Bounds on the spin states of a linear bridge between formally e_g¹ and e_g³ ions

The cluster has five orbitals and six electrons, with model parameters in eV:
- ion A: orbitals z² and x²−y² at ε = 0, with z² raised by 0.3; U = 6, J = 1
- ligand L: orbital z at ε = −3; U = 3
- ion B: orbitals z² and x²−y² at ε = −10, with z² raised by 0.3; U = 6, J = 1
Each atom has Σ εᵢnᵢ + U Σ nᵢ↑nᵢ↓, plus Kanamori's (U − 5J/2)nᵢnⱼ − 2J Sᵢ·Sⱼ + J(c†ᵢ↑c†ᵢ↓cⱼ↓cⱼ↑ + h.c.) for each pair of its orbitals. The hopping −t Σσ (c†ᵢσ cⱼσ + h.c.) has t = 1.5 for A(z²)–L(z) and B(z²)–L(z).

E(S) is this finite model's lowest energy with total spin S, measured from −19.7 eV, the rounded minimum without hopping. Which spin is lowest, and how much of the Hilbert space does a proof need?

Bounds are rounded outwards (lower ones down, upper ones up, after a tiny safety margin that can shift even round values). Unless stated otherwise, differences and percentages come from the printed numbers.

Write n(s) for an atom with n electrons and spin s. The atomic multiplets used below are
- A: 1(1/2) at 0; 2(1) at 3.3; 2(0) at 5.3; 3(1/2) at 13.6
- L: 0(0) at 0; 1(1/2) at −3; 2(0) at −3
- B: 1(1/2) at −9.7; 2(0) at −14.744 and −12.656; 3(1/2) at −16.7; 4(0) at −13.4

Sort the states of spin S into classes by the multiplet on each atom. If a state's parts have lengths xₖ, then ⟨H⟩ ≥ Σ fₖxₖ² − 2Σ τₖₗxₖxₗ, where fₖ is class k's atomic energy and τₖₗ, for l < k, is the norm of the hopping between two classes. So this comparison matrix's lowest eigenvalue bounds E(S) from below. H also conserves the parity of the electron count in each of {A(z²), L(z), B(z²)}, A(x²−y²) and B(x²−y²), so each parity sector can have its own matrix, and E(S) is at least the least of their bounds. Numerically a lowest state lies in (odd, odd, even) for S = 0 and 1. There the matrix has 11 classes for S = 0 and 11 classes for S = 1.

class | A L B | f | τ to earlier rows, S = 0 | τ to earlier rows, S = 1 | x² at the bound, S = 1 | true weight
1 | 1(1/2) 2(0) 3(1/2) | 0 | – | – | 0.682 | 0.724
2 | 1(1/2) 1(1/2) 4(0) | 3.3 | 1.50 to 1 | 1.50 to 1 | 0.082 | 0.086
3 | 2(1) 1(1/2) 3(1/2) | 3.3 | 1.84 to 1 | 1.84 to 1 | 0.185 | 0.153
4 | 2(1) 2(0) 2(0) | 5.256 | no such state | 1.70 to 3 | 0.012 | 0.005
5 | 2(0) 1(1/2) 3(1/2) | 5.3 | 1.06 to 1 | 1.06 to 1 | 0.018 | 0.020
6 | 2(0) 2(0) 2(0) | 7.256 | 1.70 to 5 | no such state | – | –
7 | 2(1) 2(0) 2(0) | 7.344 | no such state | 1.27 to 3 | 0.004 | 0.002
8 | 2(0) 2(0) 2(0) | 9.344 | 1.27 to 5 | no such state | – | –
9 | 2(1) 0(0) 4(0) | 9.6 | no such state | 1.50 to 2, 2.12 to 3 | 0.014 | 0.008
10 | 2(0) 0(0) 4(0) | 11.6 | 1.50 to 2, 2.12 to 5 | no such state | – | –
11 | 3(1/2) 1(1/2) 2(0) | 15.556 | 1.50 to 6 | 1.50 to 4 | 0.0002 | 0.00009
12 | 3(1/2) 0(0) 3(1/2) | 16.6 | 1.84 to 3, 1.06 to 5, 1.20 to 11 | 1.84 to 3, 1.06 to 5, 1.20 to 11 | 0.003 | 0.002
13 | 3(1/2) 1(1/2) 2(0) | 17.644 | 1.50 to 8, 0.895 to 12 | 1.50 to 7, 0.895 to 12 | 0.00005 | 0.00003
14 | 3(1/2) 2(0) 1(1/2) | 20.6 | 0.895 to 11, 1.20 to 13 | 0.895 to 11, 1.20 to 13 | <10⁻⁵ | <10⁻⁵

With their entries unrounded, the matrices' lowest eigenvalues are at least −1.467 and −1.650. Next, keep all states below a cut in f. Alone they give an upper bound. Keeping their coupling to the rest, whose own block is replaced by floors from its comparison matrix, gives a lower bound. For S = 1 the cuts keep 4, 19, 24 and 32 of 45 states. The last row is a verified diagonalization, and the others took 0.2 s in all.

method | E(0) | E(1)
classes by charge alone | ≥ −1.931 | ≥ −1.840
classes by multiplet | ≥ −1.467 | ≥ −1.650
classes by multiplet and parity | ≥ −1.467 | ≥ −1.650
cut at 1 eV | [−1.467, 0.001] | [−1.650, 0.001]
cut at 6 eV | [−1.467, −1.372] | [−1.642, −1.391]
cut at 10 eV | [−1.467, −1.382] | [−1.539, −1.483]
cut at 16 eV | [−1.467, −1.428] | [−1.525, −1.483]
all states | [−1.4668, −1.4667] | [−1.5245, −1.5244]

For S = 1 the multiplet bound in the sector shown misses the last row's upper end by 0.1256 eV, or 8.2% of |E(1)|, which measures the gain from hopping. Making the true state's couplings between classes all negative accounts for <0.1% of the unrounded slack; that part is interference around loops of classes. The ground state is a triplet, as the same diagonalization puts the spins not shown at or above 1.83 eV, and the singlet is 57.6 to 57.8 meV higher. Given its upper bound, the rows down to classes by multiplet already exclude the other spin shown.

With every hopping scaled, the bound by multiplet and parity and a numerical eigenvector give these brackets.

factor | E(0) | E(1) | width/|E(1)|
0.25 | [−0.11669, −0.11668] | [−0.1184, −0.1172] | 1.0%
0.5 | [−0.43660, −0.43659] | [−0.459, −0.443] | 3.6%
1.5 | [−2.79562, −2.79555] | [−3.275, −2.953] | 11%
2 | [−4.31029, −4.30994] | [−5.134, −4.590] | 12%